Temple's inequality by Wick ordering in three dimensions

(a) A particle in three dimensions has H = −∇² + V with V = y⁴/2 + y²z²/4 + x² − xz/4 + z² (ħ²/2m = 1). E₀ is its lowest energy. Enclose E₀ from the mean and variance of H in a Gaussian.
(b) As in (a), with V = y⁴/2 + y²z² + x² − xz/4 + z².
(c) As in (a), with V = y⁴/2 + 2y²z² + x² − xz/4 + z².

Bounds are rounded outwards (lower ones down, upper ones up), and energy variances are rounded up. Gaps and percentages come from the rounded numbers as printed.

(a) The ground state is unchanged by every reversal of coordinates that keeps V; let E₁ be the next such level. With V₀ = 49x²/64 + 49y²/64 + 49z²/64,
  V − V₀ = (1/2)(y² − 49/64)² + y²z²/4 + (15/64)(x − 8z/15)² + 161z²/960 − 2401/8192
V₀'s first such excited state is the one that grows as x² times its Gaussian, at 7/8 + 7/8 + 7/8 + 7/4 + 7/4 = 49/8, so E₁ ≥ 49/8 − 2401/8192 > 29/5 = ρ. If E₁ ≥ ρ, then (H − E₀)(H − ρ) ≥ 0, so a state of mean energy η < ρ and variance σ² gives Temple's bounds η − σ²/(ρ − η) ≤ E₀ ≤ η.

If a Gaussian φ² gives x the variance α, the Wick powers :x²: = x² − α, :x³: = x³ − 3αx and :x⁴: = x⁴ − 6αx² + 3α² are orthogonal, with ⟨(:xⁿ:)²⟩ = n!αⁿ. Mixed powers are their products. In them, the constant term of Hφ/φ is η and the rest gives σ².

Take φ = e^(−x²/2 − y²/2 − z²/2), with variances (1/2, 1/2, 1/2). Then
  Hφ/φ = y⁴/2 + y²z²/4 − xz/4 − y² + 3
    = (1/2):y⁴: + (1/4):y²z²: − (1/4):xz: + (5/8):y²: + (1/8):z²: + 47/16
  σ² = (1/2)²(3/2) + (1/4)²(1/4) + (1/4)²(1/4) + (5/8)²(1/2) + (1/8)²(1/2) ≤ 0.61
with 61% of that from :y⁴:. So η = 47/16 and E₀ ≥ 47/16 − 0.61/(29/5 − 47/16) = 49911/18320 > 2.724.

Take φ = e^(−x²/2 − 2y²/3 − z²/2), with variances (1/2, 3/8, 1/2). Then
  Hφ/φ = y⁴/2 + y²z²/4 − xz/4 − 16y²/9 + 10/3
    = (1/2):y⁴: + (1/4):y²z²: − (1/4):xz: − (19/36):y²: + (3/32):z²: + 1123/384
  σ² = (1/2)²(243/512) + (1/4)²(9/64) + (1/4)²(1/4) + (19/36)²(9/32) + (3/32)²(1/2) ≤ 0.226
with 53% of that from :y⁴:. So η = 1123/384 and E₀ ≥ 1123/384 − 0.226/(29/5 − 1123/384) > 2.845.

So 2.845 ≤ E₀ ≤ 2.925, a gap of 2.8% of the zero-point energy. Numerically (uncertified) E₀ ≈ 2.8916. On the same scale the lower bounds 2.724 and 2.845 miss it by 5.8% and 1.6%, and the upper bounds 2.938 and 2.925 by 1.6% and 1.2%.

(b) With V₀ = 49x²/64 + 49y²/64 + 49z²/64,
  V − V₀ = (1/2)(y² − 49/64)² + y²z² + (15/64)(x − 8z/15)² + 161z²/960 − 2401/8192
V₀'s first such excited state is the one that grows as x² times its Gaussian, at 7/8 + 7/8 + 7/8 + 7/4 + 7/4 = 49/8, so E₁ ≥ 49/8 − 2401/8192 > 29/5 = ρ.

Take φ = e^(−x²/2 − y² − z²/2), with variances (1/2, 1/4, 1/2). Then
  Hφ/φ = y⁴/2 + y²z² − xz/4 − 4y² + 4
    = (1/2):y⁴: + :y²z²: − (1/4):xz: − (11/4):y²: + (1/4):z²: + 103/32
  σ² = (1/2)²(3/32) + (1/16) + (1/4)²(1/4) + (11/4)²(1/8) + (1/4)²(1/2) ≤ 1.08
with 88% of that from :y²:. So η = 103/32 and E₀ ≥ 103/32 − 1.08/(29/5 − 103/32) > 2.800.

Take φ = e^(−x²/2 − 5y²/8 − 5z²/8), with variances (1/2, 2/5, 2/5). Then
  Hφ/φ = y⁴/2 + y²z² − xz/4 − 25y²/16 − 9z²/16 + 7/2
    = (1/2):y⁴: + :y²z²: − (1/4):xz: + (3/80):y²: − (13/80):z²: + 61/20
  σ² = (1/2)²(384/625) + (64/625) + (1/4)²(1/5) + (3/80)²(8/25) + (13/80)²(8/25) ≤ 0.278
with 55% of that from :y⁴:. So η = 61/20 and E₀ ≥ 61/20 − 0.278/(29/5 − 61/20) = 16219/5500 > 2.948.

So 2.948 ≤ E₀ ≤ 3.050, a gap of 3.4% of the zero-point energy. Numerically (uncertified) E₀ ≈ 3.0255. On the same scale the lower bounds 2.800 and 2.948 miss it by 7.5% and 2.6%, and the upper bounds 3.219 and 3.050 by 6.4% and 0.81%.

(c) With V₀ = 49x²/64 + 49y²/64 + 49z²/64,
  V − V₀ = (1/2)(y² − 49/64)² + 2y²z² + (15/64)(x − 8z/15)² + 161z²/960 − 2401/8192
V₀'s first such excited state is the one that grows as x² times its Gaussian, at 7/8 + 7/8 + 7/8 + 7/4 + 7/4 = 49/8, so E₁ ≥ 49/8 − 2401/8192 > 29/5 = ρ.

Take φ = e^(−x²/2 − y² − z²/2), with variances (1/2, 1/4, 1/2). Then
  Hφ/φ = y⁴/2 + 2y²z² − xz/4 − 4y² + 4
    = (1/2):y⁴: + 2:y²z²: − (1/4):xz: − (9/4):y²: + (1/2):z²: + 107/32
  σ² = (1/2)²(3/32) + 2²(1/16) + (1/4)²(1/4) + (9/4)²(1/8) + (1/2)²(1/2) ≤ 1.05
with 60% of that from :y²:. So η = 107/32 and E₀ ≥ 107/32 − 1.05/(29/5 − 107/32) = 12225/4192 > 2.916.

Take φ = e^(−x²/2 − 3y²/4 − 3z²/4), with variances (1/2, 1/3, 1/3). Then
  Hφ/φ = y⁴/2 + 2y²z² − xz/4 − 9y²/4 − 5z²/4 + 4
    = (1/2):y⁴: + 2:y²z²: − (1/4):xz: − (7/12):y²: − (7/12):z²: + 29/9
  σ² = (1/2)²(8/27) + 2²(4/81) + (1/4)²(1/6) + (7/12)²(2/9) + (7/12)²(2/9) ≤ 0.434
with 46% of that from :y²z²:. So η = 29/9 and E₀ ≥ 29/9 − 0.434/(29/5 − 29/9) > 3.053.

So 3.053 ≤ E₀ ≤ 3.223, a gap of 5.4% of the zero-point energy. Numerically (uncertified) E₀ ≈ 3.1680. On the same scale the lower bounds 2.916 and 3.053 miss it by 8.0% and 3.6%, and the upper bounds 3.344 and 3.223 by 5.6% and 1.7%.